Whole electrons as constraints: thioketene (H₂CCS) as the C1–C2 bond stretches, (10e, 9o)

The model geometry is planar C2v, with these bond lengths in Å: C1–C2 1.31; C2–S 1.56; C1–H1, C1–H2 1.09. Angles: C1–C2–S 180°, H1–C1–C2 121°. From there C1–C2 is set to r = 1.31, 2.6, 3.3 and 4.2 Å, the pieces moving rigidly. At each point H is the Coulomb Hamiltonian of 10 electrons in the 9 active orbitals of a ¹A₁ CASSCF/cc-pVDZ solution, with 10 inner orbitals (7 a₁, 1 b₁, 2 b₂) kept full. This finite model is defined by its integrals in double precision, and its lower bounds say nothing about the continuum.

The active orbitals are rotated to diagonalize their Löwdin population on one side of the bond, A (C1, H1 and H2), assigned to A if that exceeds ½, and made natural within each side. At 4.2 Å, A has orbitals 1 and 2 of these (C2v labels):
1 (a₁): on C1; C1 2p 56%, C1 2s 43%
2 (b₁): C1 2pπ
3 (a₁): σ(C2–S); C2 2s 55%, S 3p 41%
4 (a₁): σ(C2–S); C2 2p 59%, C2 2s 23%
5 (b₂): in-plane π(C2–S); S 3p 70%, C2 2p 29%
6 (b₁): π(C2–S); S 3p 70%, C2 2p 29%
7 (b₁): π*(C2–S); C2 2p 70%, S 3p 29%
8 (b₂): in-plane π*(C2–S); C2 2p 70%, S 3p 29%
9 (a₁): σ*(C2–S); S 3p 36%, C2 2p 32%

E(r) is H's lowest singlet eigenvalue, in millihartree (mEh) from −474.500 hartree, and the stretching energy is E(4.2 Å) − E(1.31 Å). Do the density-matrix lower bounds share out fractions of an electron, and what does it buy to forbid that?

Energy bounds are rounded outwards (lower ones down, upper ones up). The gaps and percentages that follow come from the printed numbers.

⟨H⟩ is linear in the one- and two-electron density matrices (the moments), so its minimum under conditions that every state obeys is a lower bound, here certified in interval arithmetic. The minimizing moments are called the optimum. With annihilators a, occupations n = a†a and their total N, ⟨B†B⟩ ≥ 0 for any linear combination B of monomials aa (D), a†a† (Q) or a†a (G). For aaa (T1) or a†aa (T2), the three-electron terms cancel in ⟨B†B + BB†⟩ ≥ 0. The moments are spin-invariant, and obey the sum rules ⟨X(N − 10)⟩ = ⟨XS_z⟩ = 0 for X = 1 or a†a.

A count K, meaning a sum of occupations with integer coefficients, has integer eigenvalues, so ⟨(K − j)(K − j − 1)⟩ ≥ 0 for every whole j. This cut is linear in the moments. It says that if ⟨K⟩ has the fractional part f, then K's variance is at least f(1 − f), where G only asks for 0.

Full CI gives a numerically exact trial state Ψ, and a stretching energy of 174.708 mEh. Each lower bound below is followed by its gap to the trial energy, as a share of that. N_A counts the active electrons on A, and is listed by its mean and variance (rounded and uncertified). A ! marks a variance that no state could have.
r | E ≤ | N_A in Ψ | E ≥ by DQG | its N_A | E ≥ by DQG+T1+T2 | its N_A
1.31 Å | 0.190 | 2.232, 0.659 | −20.0 (12%) | 2.234, 0.623 | −0.560 (0.43%) | 2.232, 0.656
2.6 Å | 205.248 | 2.003, 0.010 | 186.96 (10%) | 2.018, 0.028 | 204.257 (0.57%) | 2.004, 0.011
3.3 Å | 180.684 | 2.000, 0.001 | 169.65 (6.3%) | 2.007, 0.004 ! | 180.033 (0.37%) | 2.000, 0.001
4.2 Å | 174.898 | 2.000, 0.000 | 164.69 (5.8%) | 2.004, 0.003 | 174.267 (0.36%) | 2.000, 0.000
At 4.2 Å neither optimum clearly breaks the cut for N_A, but other counts can still be too sharp.

At 4.2 Å, Ψ has the leading weights |202222000⟩ 0.874, |022222000⟩ 0.043, |202211110⟩ 0.017, |202220200⟩ 0.012 (digits are occupations), and the mean occupations 1.91, 0.09, 1.97, 1.97, 1.94, 1.94, 0.07, 0.07, 0.03. The DQG optimum has 1.90, 0.10, 1.97, 1.95, 1.93, 1.93, 0.09, 0.09, 0.04. A search over coefficients 0 and ±1 now adds, at first one at a time, cuts that are violated by over 0.001 (n with no arrow counts both spins). Each line describes the optimum under the cuts above it, only the first few are shown, and a sum marked ≈ was taken before rounding. From DQG, each line's cut is the best of up to six tried.

From DQG, where E ≥ 164.69:
K = n₃ + n₄ + n₅↑ + n₆↑ + n₇ + n₈ + n₉ − n₁ − n₂ has the mean 4.063 and the variance 0.036, below 0.063×0.937 = 0.059 (in Ψ, 4.059 and 0.065). Imposing ⟨(K − 4)(K − 5)⟩ ≥ 0 gives E ≥ 164.91, with 2.2% of the gap closed.
K = N_A = n₁ + n₂ has the mean 2.0065 and the variance 0.0017, below 0.0065×0.9935 = 0.0065 (in Ψ, 2.0000 and 0.0001). Imposing ⟨(K − 2)(K − 3)⟩ ≥ 0 gives E ≥ 165.02, with 3.2% of the gap closed so far.
K = n₃↑ + n₄↑ + n₅ + n₆ + n₇ + n₈ + n₉ − n₁ − n₂ has the mean 4.035 and the variance 0.024, below 0.035×0.965 = 0.034 (in Ψ, 4.029 and 0.028). Imposing ⟨(K − 4)(K − 5)⟩ ≥ 0 gives E ≥ 165.13, with 4.3% of the gap closed so far.

At 2.6 Å, the orbitals are 1 [on C1, a₁], 2 [C1 2pπ, b₁], 3 [σ(C2–S), a₁], 4 [on C2, a₁], 5 [in-plane π(C2–S), b₂], 6 [π(C2–S), b₁], 7 [π*(C2–S), b₁], 8 [in-plane π*(C2–S), b₂] and 9 [σ*(C2–S), a₁], with the first 2 on A. Ψ has the leading weights |202222000⟩ 0.811, |022222000⟩ 0.093, |202211110⟩ 0.016, |202202020⟩ 0.010, and the mean occupations 1.79, 0.22, 1.98, 1.95, 1.94, 1.94, 0.08, 0.08, 0.03. The DQG optimum has 1.69, 0.32, 1.97, 1.87, 1.92, 1.92, 0.14, 0.12, 0.04.

From DQG, where E ≥ 186.96:
K = n₅ + n₈ has the mean 2.044 and the variance 0.029, below 0.044×0.956 = 0.042 (in Ψ, 2.018 and 0.039). Imposing ⟨(K − 2)(K − 3)⟩ ≥ 0 gives E ≥ 187.00, with 0.2% of the gap closed.
K = n₃↑ + n₄↑ + n₉↑ − n₃↓ − n₉↓ has the mean 0.9374 and the variance 0.0517, below 0.9374×0.0626 = 0.0587 (in Ψ, 0.9751 and 0.0287). Imposing ⟨K(K − 1)⟩ ≥ 0 gives E ≥ 187.34, with 2.1% of the gap closed so far.

The lower bounds after up to 37 such cuts each (at most 12 a round), with the share of each gap that the cut for N_A alone closes, and that all of them close (– if the search found none violated by over 0.001 at the start, or there was no gap):
r | DQG and cuts | N_A alone | all cuts | DQG+T1+T2 and cuts | N_A alone | all cuts
1.31 Å | −19.79 (11%) | – | 1.0% | −0.560 (0.43%) | – | –
2.6 Å | 187.41 (10%) | – | 2.5% | 204.257 (0.57%) | – | –
3.3 Å | 170.31 (5.9%) | 0.5% (E ≥ 169.70) | 6.0% | 180.033 (0.37%) | – | –
4.2 Å | 165.88 (5.2%) | – | 12% | 174.267 (0.36%) | – | –

At 4.2 Å, DQG with cuts (13 s, the whole search included) is still looser than DQG+T1+T2 without (5.9 s). In this orbital space the stretching energy is at least 164.69 − 0.190 = 164.5 mEh by DQG, and at least 174.267 − 0.190 = 174.077 by DQG+T1+T2.